The best order of 6 unequal ions in a quartic well

6 classical particles move on the x axis: 1 of kind A (charge q = 1, trap energy 0.25x⁴), 2 of kind B (charge q = 2, trap energy 0.5x⁴), 1 of kind C (charge q = 3, trap energy 0.75x⁴) and 2 of kind D (charge q = 9, trap energy 2.25x⁴). A pair at distance r adds qq′/r. Find the order in the ground state, and enclose its energy E₀.

Bounds, including the cost of other orders, are rounded outwards (lower ones down, upper ones up), and the closest rival's energy down and its slack up. Percentages come from the printed bounds.

In a fixed order each pair energy is convex in x′ − x, so it lies above its tangent at trial positions, a constant force qq′/r². The particles then decouple. With G the net force on one from the others, minimizing qx⁴/4 − Gx gives E ≥ E_trial − Σ [qx⁴/4 − Gx + ¾(G⁴/q)^(1/3)] for that whole order. Take ADCBDB at −2.364, −1.475, −0.384, 0.293, 1.292, 2.252. For each later particle, a row gives the distance, the pair energy and the force on that particle.
A₁ | 0.889, 10.1237, 11.388 | 1.98, 1.5152, 0.765 | 2.657, 0.7527, 0.283 | 3.656, 2.4617, 0.673 | 4.616, 0.4333, 0.094
D₂ | 1.091, 24.7479, 22.684 | 1.768, 10.181, 5.758 | 2.767, 29.2736, 10.58 | 3.727, 4.8296, 1.296
C₃ | 0.677, 8.8626, 13.091 | 1.676, 16.1098, 9.612 | 2.636, 2.2762, 0.863
B₄ | 0.999, 18.018, 18.036 | 1.959, 2.0419, 1.042
D₅ | 0.96, 18.75, 19.531
particle | G | qx³ | slack
A₁ | −13.203 | −13.211 | 2.0×10⁻⁶
D₂ | −28.93 | −28.881 | 2.0×10⁻⁵
C₃ | −0.117 | −0.17 | 0.0011
B₄ | 0.054 | 0.05 | 1.3×10⁻⁵
D₅ | 19.37 | 19.41 | 1.8×10⁻⁵
B₆ | 22.826 | 22.842 | 4.2×10⁻⁶
The rows' pair energies sum to 15.2866 + 69.0321 + 27.2486 + 20.0599 + 18.75, and the trap adds 37.6074. The minimum for ADCBDB is therefore in [187.9834, 187.9847].

trial for ADCBDB | lower | upper | gap/E₀
equal spacing 0.9 from −2.35, matched to the equilibrium | 137 | 191 | 29%
equilibrium rounded to 0.1 | 186.4 | 188.2 | 0.96%
equilibrium rounded to 0.01 | 187.82 | 187.99 | 0.090%
equilibrium rounded to 0.001 | 187.9834 | 187.9847 | 0.00069%

The closest rival, ADBCDB, taken at −2.363, −1.475, −0.49, 0.185, 1.292, 2.252, has the unbalanced forces −0.01879, 0.06885, −0.0113, −0.02703, 0.01288, 0.0153, so it can't go below its energy less its slack, 188.0140 − 0.0034 = 188.0106. Certifying all 90 orders (up to reflection) at their equilibria, in interval arithmetic, took 0.1 s. The table has the lowest 14 and the highest two.
rank | order | spacings | E, at least
1 | ADCBDB | 0.89, 1.09, 0.68, 1.00, 0.96 | 187.98458
2 | ADBCDB | 0.89, 0.98, 0.67, 1.11, 0.96 | 188.0140
3 | ADBCBD | 0.88, 0.96, 0.64, 0.64, 0.94 | 188.259
4 | ADBBCD | 0.88, 0.95, 0.55, 0.63, 1.05 | 188.346
5 | ADCBBD | 0.88, 1.06, 0.64, 0.55, 0.94 | 188.397
6 | BDACDB | 0.96, 0.87, 0.58, 1.12, 0.96 | 188.542
7 | ADBBDC | 0.89, 0.98, 0.59, 1.01, 1.04 | 188.682
8 | BDACBD | 0.95, 0.84, 0.55, 0.64, 0.95 | 188.694
9 | BDBCAD | 0.95, 0.98, 0.65, 0.54, 0.82 | 188.718
10 | BDABCD | 0.95, 0.83, 0.46, 0.64, 1.05 | 188.777
11 | BDBACD | 0.95, 0.96, 0.45, 0.52, 1.05 | 188.895
12 | BDCBAD | 0.95, 1.08, 0.64, 0.45, 0.81 | 188.913
13 | BDCABD | 0.95, 1.08, 0.52, 0.45, 0.94 | 188.99
14 | BDBADC | 0.96, 1.01, 0.49, 0.88, 1.04 | 189.21
89 | CBABDD | 0.57, 0.39, 0.41, 0.96, 1.52 | 194.89
90 | CABBDD | 0.47, 0.39, 0.51, 0.97, 1.52 | 194.90
The first equilibrium's energy is at most 187.98459. So 187.98458 ≤ E₀ ≤ 187.98459, and the ground state is ADCBDB. Any inequivalent order costs at least 0.029 more, about 0.015% of E₀.